Exactly solvable pieces for the SU(4) Heisenberg model on the breathing pyrochlore lattice, J = (1/3, 1)

SU(4) spins, each with four colours, sit on the infinite breathing pyrochlore lattice. Its 3D cell has four sites (A1 to A4), and A2(0,0,1) is A2 shifted by (0,0,1) cells. Each cell's twelve bonds form two symmetry classes:
class 1, J₁ = 1/3: A1–A2, A1–A3, A1–A4, A2–A3, A2–A4, A3–A4 (making tetrahedra)
class 2, J₂ = 1: A1–A2(0,0,1), A1–A3(0,−1,0), A1–A4(−1,0,0), A2–A3(0,−1,−1), A2–A4(−1,0,−1), A3–A4(−1,1,0) (making tetrahedra)
H = Σ J Pᵢⱼ counts each bond once, and Pᵢⱼ swaps two sites' colours. Bound the ground-state energy per site, e.

Decimal bounds are rounded outwards (lower ones down, upper ones up). Gaps and percentages come from the printed numbers.

Let pₖ be the mean of ⟨P⟩ over class k. The classes have 3/2 and 3/2 bonds per site, so e = (1/2)p₁ + (3/2)p₂. An operator inequality on a small piece, averaged over its symmetry copies, constrains p₁ and p₂ in any state. Minimizing e under such constraints gives a lower bound. A piece's sites are numbered as listed. The sum C of all swaps within a set equals Σ (column − row) over the boxes of its Young diagram, which has at most four rows, and subsets' diagrams combine by the Littlewood–Richardson rule. Diagrams are given by row lengths, in the order of the C terms.

Single bonds allow −1 ≤ p₁, p₂ ≤ 1, so e ≥ −2, with the optimum p = (−1, −1).

Stars.
(a) On the four-arm star {A1, A2, A2(0,0,1), A3(0,−1,0), A4(−1,0,0)}, P₁₂+P₁₃+P₁₄+P₁₅ = C(1…5) − C(2…5) has minimum −3, at [2,1³] [2,1,1] (C = −5, −2), and next −2, for example at [2,2,1] [2,2] (C = −2, 0). Its bonds 1–2 (class 1) and 1–3, 1–4, 1–5 (class 2) give p₁ + 3p₂ ≥ −3, which the last optimum's −4 violates.
By (a), e = (1/2)(p₁ + 3p₂) ≥ −3/2, now at p = (0, −1).

Simplices gain nothing, as p = (0, −1) still satisfies both inequalities kept for these pieces: 3p₂ ≥ −3, from equal weights on the triangle {A1, A2(0,0,1), A4(−1,0,0)}; and 3p₁ ≥ −3, from equal weights on the triangle {A1, A2, A4}.

Complete multipartite pieces gain nothing, as p = (0, −1) still satisfies both inequalities kept for these pieces: 4p₁ ≥ −4, from equal weights on the square {A1, A2, A3, A4} (opposite corners first); and 4p₂ ≥ −4, from equal weights on the square {A1, A2(0,0,1), A3(0,−1,0), A4(−1,0,0)} (opposite corners first).

Pieces with weighted inner bonds gain nothing, as p = (0, −1) still satisfies all 20 inequalities kept for these pieces, which aren't listed here.

Trial states give upper bounds.
A group of n sites, antisymmetrized in n colours, has P = −1 inside. Between groups of n and m sites with s colours in common, ⟨P⟩ = s/(nm).
Colour {A1, A2(0,0,1), A4(−1,0,0)} with 1,2,3 and {A3} with 4, and repeat in every cell. Then p₁ = (3 × 0 + 3 × 1/3)/6 = 1/6 and p₂ = (3 × (−1) + 3 × 0)/6 = −1/2, so e ≤ −2/3 < −0.6666.
Colour {A1, A2(0,0,1), A3(0,−1,0), A4(−1,0,0)} with 1,2,3,4, and repeat in every cell. Then p₁ = 1/4 and p₂ = −1, so e ≤ −11/8 = −1.375.
Random colours have e = 1/2, and the second state gains 15/8 on that.

Each row keeps the pieces above it, except in the last column. Gaps run from the exact fractions above to the −11/8 of the second state, relative to that gain.
pieces added | inequalities kept for these pieces (the strongest for each left side) | e ≥ | gap | e ≥ from these and single bonds
single bonds | 4 | −2.0000 | 33% | −2.0000
stars | 7 | −1.5000 | 6.7% | −1.5000
simplices | 2 | −1.5000 | 6.7% | −2.0000
complete multipartite pieces | 2 | −1.5000 | 6.7% | −2.0000
pieces with weighted inner bonds | 20 | −1.5000 | 6.7% | −2.0000
Of the inequalities kept in all rows together, 26 aren't printed above, as no bound in the table needs them.

So −1.5000 ≤ e ≤ −1.3750. With e ≤ −11/8, single bonds and the lettered inequalities force p₁ ≤ 0.250; p₂ ≤ −0.583. Separable pairs have p₂ ≥ 0, so there are entangled bonds in class 2.

Varying J₁ alone also uses:
  3p₁ + 3p₂ ≥ −3, from equal weights on the six-arm star {A1, A2, A3, A4, A2(0,0,1), A3(0,−1,0), A4(−1,0,0)}
The bound is then a broken line:
J₁ | optimal p | e ≥
0 to 1 | (0, −1) | −3/2
1 to 2 | (−1, 0) | −(3/2)J₁